At which order in the interaction does each density-matrix bound fail? Thiourea (CH₄N₂S), (8e, 8o)

The model geometry is C2, with these bond lengths in Å: each C–N 1.36; C–S 1.66; N1–H1, N2–H3 1.01; N1–H2, N2–H4 1.01. Angles: N2–C–N1 115°, H1–N1–C 116°, H2–N1–C 122°. Dihedrals: N2–C–N1–H1 174°, H2–N1–C–N2 19°, S–C–N1–H1 −6°. H is the Coulomb Hamiltonian of 8 electrons in the 8 active orbitals of a ¹A CASSCF/cc-pVDZ solution, with 16 inner orbitals (9 a, 7 b) kept full. The orbitals listed are the canonical Hartree–Fock orbitals of this H. This finite model is defined by its integrals in double precision, and its lower bounds say nothing about the continuum.

Orbitals (C2 labels; main atomic weights):
1 (a): σ(N1–H1, N2–H3); N 2p 49%, H1/H3 1s 33%
2 (b): σ(N1–H1, N2–H3); N 2p 52%, H1/H3 1s 37%
3 (a): σ(C–S); S 3p 49%, C 2p 27%
4 (b): π(C–S); S 3p 78%, C 2p 21%
5 (b): π*(C–N, C–S); C 2p 55%, S 3p 18%, non-valence 12%
6 (a): σ*(C–S); S 3p 47%, C 2p 19%
7 (a): σ*(N1–H1, N2–H3); H1/H3 1s 58%, N 2p 21%
8 (b): σ*(N1–H1, N2–H3); H1/H3 1s 58%, N 2p 27%

The determinant Φ with occupations |22220000⟩ lies at −546.6513 hartree. E is H's lowest singlet eigenvalue, in millihartree (mEh) from there, and −E will be called the correlation energy. Now let F be Φ's Fock operator and H(λ) = F + λ(H − F), with integrals again in double precision. E(λ) is its lowest singlet eigenvalue minus ⟨Φ|H(λ)|Φ⟩. How do the lower bounds on E(λ)/λ² depend on λ?

Energy bounds are rounded outwards (lower ones down, upper ones up). The gaps and percentages that follow come from the printed numbers.

⟨H⟩ is linear in the one- and two-electron density matrices (the moments), so its minimum under conditions that every state obeys is a lower bound, here certified in interval arithmetic. The minimizing moments are called the optimum. With annihilators a, occupations n = a†a and their total N, ⟨B†B⟩ ≥ 0 for any linear combination B of monomials aa (D), a†a† (Q) or a†a (G). For aaa (T1) or a†aa (T2), the three-electron terms cancel in ⟨B†B + BB†⟩ ≥ 0. The moments are spin-invariant, and obey the sum rules ⟨X(N − 8)⟩ = ⟨XS_z⟩ = 0 for X = 1 or a†a.

The orbital energies are −822, −754, −585, −369, 256, 487, 756, 772 mEh. As λ → 0, E/λ² tends to the MP2 energy. In it, moving electrons i,j → a,b gives −c(x² + y² − xy)/Δ, with the repulsion integrals x = (i,a|j,b) and y = (i,b|j,a), the rise Δ in orbital energies, and c = 1, 2 or 4 orderings of the indices. The largest terms are:
3,4 → 5,6: (3,5|4,6) = 3 and (3,6|4,5) = 82, so −4×(3² + 82² − 3×82)/1697 = −15.3
1,2 → 7,8: (1,7|2,8) = −95 and (1,8|2,7) = −90, so −4×(95² + 90² − 95×90)/3104 = −11.1
3,3 → 6,6: (3,6|3,6) = 127, so −127²/2144 = −7.5
4,4 → 5,5: (4,5|4,5) = 90, so −90²/1250 = −6.5
2,2 → 8,8: (2,8|2,8) = 100, so −100²/3052 = −3.3
2,2 → 7,7: (2,7|2,7) = 91, so −91²/3020 = −2.7
1,1 → 7,7: (1,7|1,7) = 90, so −90²/3156 = −2.6
From unrounded integrals, all terms add up to −56.89 (uncertified).

Bounds on E/λ², from above by the numerically exact full-CI state Ψ, with each gap as a share of that correlation energy. Pauli caps each spin orbital at one electron, and – was not solved.
λ | weight of Φ | upper | D+Pauli | DQ | DG | DQG | DQG+T1 | DQG+T1+T2
1/32 | 0.99997 | −57.3190 | −65538 (114239%) | −236.4 (312%) | −59.65 (4.1%) | −57.646 (0.57%) | −57.3423 (0.041%) | –
1/16 | 0.99989 | −57.7605 | −32802 (56690%) | −235.0 (307%) | −60.12 (4.1%) | −58.099 (0.59%) | −57.7854 (0.043%) | –
1/8 | 0.9995 | −58.6704 | −16434 (27911%) | −232.2 (296%) | −61.08 (4.1%) | −59.036 (0.62%) | −58.7012 (0.052%) | −58.6707 (0.00051%)
1/4 | 0.9981 | −60.6059 | −8252 (13516%) | −227.3 (275%) | −63.15 (4.2%) | −61.052 (0.74%) | −60.6604 (0.090%) | −60.6074 (0.0025%)
1/2 | 0.9911 | −65.0160 | −4167 (6309%) | −219.6 (238%) | −67.91 (4.5%) | −65.744 (1.1%) | −65.1694 (0.24%) | −65.0277 (0.018%)
1 | 0.950 | −76.8936 | −2141 (2684%) | −238.7 (210%) | −80.98 (5.3%) | −78.784 (2.5%) | −77.502 (0.79%) | −76.9991 (0.14%)
2 | 0.437 | −131.228 | −1353 (931%) | −839 (539%) | −140.58 (7.1%) | −137.03 (4.4%) | −133.52 (1.7%) | −131.874 (0.49%)
−1/2 | 0.9944 | −50.9527 | −6819 (13283%) | −435 (754%) | −53.01 (4.0%) | −51.314 (0.71%) | −51.0595 (0.21%) | −50.9552 (0.0049%)
−1 | 0.981 | −46.4323 | −4898 (10449%) | −2436 (5146%) | −48.47 (4.4%) | −47.017 (1.3%) | −46.726 (0.63%) | −46.4445 (0.026%)
seconds at λ = 1 | – | – | 0.2 | 0.2 | 0.3 | 0.3 | 0.7 | 5.2

If a gap in E goes as λᵖ, then doubling λ multiplies the gap in E/λ² by 2ᵖ⁻².
conditions | λ | p
D+Pauli | 1/32 to 1/16 | 2 + log₂(32744.2395/65480.681) = 1.0
DQ | 1/32 to 1/16 | 2 + log₂(177.2395/179.081) = 2.0
DG | 1/32 to 1/16 | 2 + log₂(2.3595/2.331) = 2.0
DQG | 1/32 to 1/16 | 2 + log₂(0.3385/0.327) = 2.0
DQG+T1 | 1/32 to 1/16 | 2 + log₂(0.0249/0.0233) = 2.1
DQG+T1+T2 | 1/2 to 1 | 2 + log₂(0.1055/0.0117) = 5.2
To judge by these couplings: D+Pauli fails already at first order; DQ, DG, DQG and DQG+T1 get the second-order (MP2) term wrong; DQG+T1+T2 has an error that falls much faster than λ².

An eigenvalue is the least value of a condition's mean square over B with coefficients of norm 1. These are uncertified, like the moments below (– if above −10⁻⁵).
λ | 1/8 | 1/4 | 1/2 | 1 | 2 | −1/2 | −1
G at the DQ optimum | −0.012 | −0.045 | −0.16 | −0.74 | −3.0 | −0.32 | −3.0
T1 at the DQG optimum | −0.00005 | −0.00023 | −0.0011 | −0.0059 | −0.038 | −0.00038 | −0.0015
T2 at the DQG optimum | −0.00009 | −0.00049 | −0.0024 | −0.013 | −0.075 | −0.00066 | −0.0024

At λ = 1/4, the DQ optimum violates G, for example on orbitals 1, 2 [σ(N1–H1, N2–H3)]. For B = a†₁↑a₂↓, B†B = (1−n₁↑)n₂↓ = n₂↓ − n₁↑n₂↓ has the mean 0.0001 in Ψ, but −0.0020 in that optimum.

At λ = 1/4, the DQG optimum violates T1, for example on orbitals 4 [π(C–S)], 5 [π*(C–N, C–S)] and 7 [σ*(N1–H1, N2–H3)]. Take B₁ = a₇↑a₅↓a₅↑ and B₂ = a₇↑a₄↓a₄↑ (braces are anticommutators).
rounded mean of | Ψ | DQG
{B₁†, B₁} = n₅↑n₅↓n₇↑ + (1−n₅↑)(1−n₅↓)(1−n₇↑) = 1 − n₅↑ − n₅↓ − n₇↑ + n₅↑n₅↓ + n₅↑n₇↑ + n₅↓n₇↑ | 0.99864 | 0.99916
{B₂†, B₂} = n₄↑n₄↓n₇↑ + (1−n₄↑)(1−n₄↓)(1−n₇↑) | 0.00066 | 0.00022
{B₁†, B₂} = [n₇↑ + (1−n₇↑)]a†₅↑a†₅↓a₄↓a₄↑ = a†₅↑a†₅↓a₄↓a₄↑ | −0.01891 | −0.01835
In the last column the cross term's size exceeds the Cauchy–Schwarz limit √(0.99916×0.00022) = 0.01483. For B = B₁ + 40B₂, ⟨B†B + BB†⟩ = 0.99916 + 1600×0.00022 − 80×0.01835 = −0.11684, against 0.54184 in Ψ.

At λ = 1/4, the DQG optimum violates T2, for example on orbitals 4 [π(C–S)], 5 [π*(C–N, C–S)] and 7 [σ*(N1–H1, N2–H3)]. Take B₁ = a†₄↓a₇↓a₅↑ and B₂ = a†₅↓a₇↓a₄↑.
rounded mean of | Ψ | DQG
{B₁†, B₁} = (1−n₄↓)n₅↑n₇↓ + n₄↓(1−n₅↑)(1−n₇↓) = n₄↓ − n₄↓n₅↑ − n₄↓n₇↓ + n₅↑n₇↓ | 0.99862 | 0.99913
{B₂†, B₂} = n₄↑(1−n₅↓)n₇↓ + (1−n₄↑)n₅↓(1−n₇↓) | 0.00064 | 0.00023
{B₁†, B₂} = −[n₇↓ + (1−n₇↓)]a†₅↑a†₅↓a₄↓a₄↑ = −a†₅↑a†₅↓a₄↓a₄↑ | 0.01891 | 0.01835
In the last column the cross term's size exceeds the Cauchy–Schwarz limit √(0.99913×0.00023) = 0.01516. For B = B₁ − 41B₂, ⟨B†B + BB†⟩ = 0.99913 + 1681×0.00023 − 82×0.01835 = −0.11894, against 0.52384 in Ψ.

At λ = 2, the DQ optimum violates G, for example on orbitals 2 [σ(N1–H1, N2–H3)] and 3 [σ(C–S)]. For B = a†₃↑a₂↓, B†B = n₂↓(1−n₃↑) = n₂↓ − n₂↓n₃↑ has the mean 0.119 in Ψ, but −1.469 in that optimum.

At λ = −1, the DG optimum violates Q, for example on orbitals 1 [σ(N1–H1, N2–H3)], 4 [π(C–S)] and 5 [π*(C–N, C–S)]. Take B₁ = a†₅↑a†₅↓, B₂ = a†₄↑a†₄↓ and B₃ = a†₁↑a†₁↓.
rounded mean of | Ψ | DG
B₁†B₁ = (1−n₅↑)(1−n₅↓) = 1 − n₅↑ − n₅↓ + n₅↑n₅↓ | 0.9876 | 0.9880
B₂†B₂ = (1−n₄↑)(1−n₄↓) = 1 − n₄↑ − n₄↓ + n₄↑n₄↓ | 0.0042 | 0.0045
B₃†B₃ = (1−n₁↑)(1−n₁↓) = 1 − n₁↑ − n₁↓ + n₁↑n₁↓ | 0.0010 | 0.0018
B₁†B₂ = a₅↓a₅↑a†₄↑a†₄↓ = a†₄↑a†₄↓a₅↓a₅↑ | 0.0623 | 0.0699
B₁†B₃ = a₅↓a₅↑a†₁↑a†₁↓ = a†₁↑a†₁↓a₅↓a₅↑ | 0.0021 | 0.0083
B₂†B₃ = a₄↓a₄↑a†₁↑a†₁↓ = a†₁↑a†₁↓a₄↓a₄↑ | 0.0001 | 0.0027
For B = B₁ − 11B₂ + 7B₃, the last column gives ⟨B†B⟩ = 0.9880 + 121×0.0045 + 49×0.0018 − 22×0.0699 + 14×0.0083 − 154×0.0027 = −0.2167, against 0.1882 in Ψ.

The DQ gap is 40 times the DG gap with repulsion (λ = 1), and 1173 times it with attraction (λ = −1).